The total spin of the ground state of a Heisenberg magnet on the complete bipartite graph of 2 + 4 sites

Site i has spin sᵢ and spin vector Sᵢ (ħ = 1). How large can the total spin of a ground state be, and how much does a larger spin cost?
  (a) H = 3S₁·S₃ + 3S₁·S₄ + 3S₁·S₅ + S₁·S₆ + 2S₂·S₃ + 2S₂·S₄ + 2S₂·S₅ + S₂·S₆, with spin 1 on sites 1 and 2; 1/2 on sites 3, 4, 5 and 6
  (b) H = S₁·S₃ + S₁·S₄ + S₁·S₅ + S₁·S₆ + S₂·S₃ + S₂·S₄ + S₂·S₅ + S₂·S₆, with spin 1 on sites 1 and 2; 1/2 on sites 3, 4, 5 and 6
  (c) H = 2S₁·S₃ + 2S₁·S₄ + 3S₁·S₅ + S₁·S₆ + 2S₂·S₃ + S₂·S₄ + 3S₂·S₅ + 2S₂·S₆, with all spins 1

(a) First take the state with
  S₁ + S₂ (spin 2) and S₃ + S₄ + S₅ + S₆ (spin 2) coupled to spin 0, with scalar product −6
In a group of sites at its largest spin p, Sᵢ acts as sᵢ/p times the group's spin, and an inner bond gives sᵢsⱼ. This gives ⟨H⟩ = 3·(−3/4) + 3·(−3/4) + 3·(−3/4) − 3/4 + 2·(−3/4) + 2·(−3/4) + 2·(−3/4) − 3/4 = −51/4 = −12.75.

If the spins of two groups of sites add up to p ≥ q, the scalar product of their spin vectors is at least −q(p + 1). Two groups of sites whose spins add up to p and q have, at total spin S, a scalar product of at least [S(S+1) − p(p+1) − q(q+1)]/2. When a block's field μ equals one of its allowed values of S, S(S+1)/2 − μS is least there. A multiplet of spin 1 or more has a member with Σᵢ Sᵢᶻ ≥ 1. On it, write H as the sum of the left sides in
  S₁·(S₃ + S₄ + S₅) ≥ −1·(5/2) = −5/2
  (S₁ + S₂)·(S₃ + S₄ + S₅) ≥ −(3/2)·3 = −9/2
  (S₁ + S₂)·(S₃ + S₄ + S₅ + S₆) − (S₁ + S₂ + S₃ + S₄ + S₅ + S₆)ᶻ ≥ (2 − 2·6)/2 − 1 = −6
  Σᵢ Sᵢᶻ ≥ 1
The shared terms add up: 1 + 1 + 1 = 3 for S₁·S₃, S₁·S₄, S₁·S₅; 1 + 1 = 2 for S₂·S₃, S₂·S₄, S₂·S₅; −1 + 1 = 0 for S₁ᶻ, S₂ᶻ, S₃ᶻ, S₄ᶻ, S₅ᶻ, S₆ᶻ. So its energy is at least −12.

Every ground state therefore has spin 0, and reaching spin 1 costs at least −12 + 51/4 = 3/4 = 0.75. Numerically (uncertified) the two energies are −12.794 and −11.211, so that is 47% of the true cost.

(b) First take the state with
  S₃ + S₄ + S₅ + S₆ (spin 2) and S₁ + S₂ (spin 2) coupled to spin 0, with scalar product −6
This gives ⟨H⟩ = −3/4 − 3/4 − 3/4 − 3/4 − 3/4 − 3/4 − 3/4 − 3/4 = −6.

A multiplet of spin 1 or more has a member with Σᵢ Sᵢᶻ ≥ 1. On it, write H as the sum of the left sides in
  (S₁ + S₂)·(S₃ + S₄ + S₅ + S₆) − (S₁ + S₂ + S₃ + S₄ + S₅ + S₆)ᶻ ≥ −6
  Σᵢ Sᵢᶻ ≥ 1
Here −1 + 1 = 0 for S₁ᶻ, S₂ᶻ, S₃ᶻ, S₄ᶻ, S₅ᶻ, S₆ᶻ. So its energy is at least −5.

Every ground state therefore has spin 0, and reaching spin 1 costs at least −5 + 6 = 1. Numerically the two energies are −6.000 and −5.000, so that is all of the true cost.

(c) First take the state with
  S₃ + S₄ + S₅ + S₆ (spin 4) and S₁ + S₂ (spin 2) coupled to spin 2 up, with scalar product −10 and ⟨S₁ᶻ⟩ = ⟨S₂ᶻ⟩ = −2/3, ⟨S₃ᶻ⟩ = ⟨S₄ᶻ⟩ = ⟨S₅ᶻ⟩ = ⟨S₆ᶻ⟩ = 5/6
The moments follow from a rule: if spins p and q are coupled to total spin S with Sᶻ = S, the first has the mean z component [S(S+1) + p(p+1) − q(q+1)]/(2S + 2). This gives ⟨H⟩ = 2·(−5/4) + 2·(−5/4) + 3·(−5/4) − 5/4 + 2·(−5/4) − 5/4 + 3·(−5/4) + 2·(−5/4) = −20.

A multiplet of spin 3 or more has a member with Σᵢ Sᵢᶻ ≥ 3. On it, write H as the sum of the left sides in
  (1/2)(−S₄ᶻ) ≥ −1/2
  (1/2)(−S₆ᶻ) ≥ −1/2
  (1/2)[S₁·(S₃ + S₄) − 2(S₁ + S₃ + S₄)ᶻ] ≥ (1/2)[(6 − 2 − 6)/2 − 4] = −5/2
  (1/2)[S₁·(S₄ + S₅) − 2(S₁ + S₄ + S₅)ᶻ] ≥ −5/2
  (1/2)[S₂·(S₃ + S₆) − 2(S₂ + S₃ + S₆)ᶻ] ≥ −5/2
  (1/2)[S₂·(S₅ + S₆) − 2(S₂ + S₅ + S₆)ᶻ] ≥ −5/2
  S₅·(S₁ + S₂) ≥ −1·3 = −3
  (1/2)[(S₁ + S₂)·(S₃ + S₅) − (S₁ + S₂ + S₃ + S₅)ᶻ] ≥ (1/2)[(2 − 2·6)/2 − 1] = −3
  (S₁ + S₂)·(S₃ + S₄ + S₅ + S₆) − 3(S₁ + S₂ + S₃ + S₄ + S₅ + S₆)ᶻ ≥ (12 − 6 − 20)/2 − 9 = −16
  (11/2)Σᵢ Sᵢᶻ ≥ 33/2
Here −1/2 − (1/2)·2 − (1/2)·2 − 1·3 + 11/2 = 0 for S₄ᶻ, S₆ᶻ; 1/2 + 1/2 + 1 = 2 for S₁·S₃, S₁·S₄, S₂·S₃, S₂·S₆; −(1/2)·2 − (1/2)·2 − 1/2 − 1·3 + 11/2 = 0 for S₁ᶻ, S₃ᶻ, S₅ᶻ, S₂ᶻ; 1/2 + 1 + 1/2 + 1 = 3 for S₁·S₅, S₂·S₅. So its energy is at least −33/2 = −16.5.

Every ground state therefore has spin at most 2, and reaching spin 3 costs at least −33/2 + 20 = 7/2 = 3.5. Numerically the two energies are −20.322 and −14.529, so that is 60% of the true cost.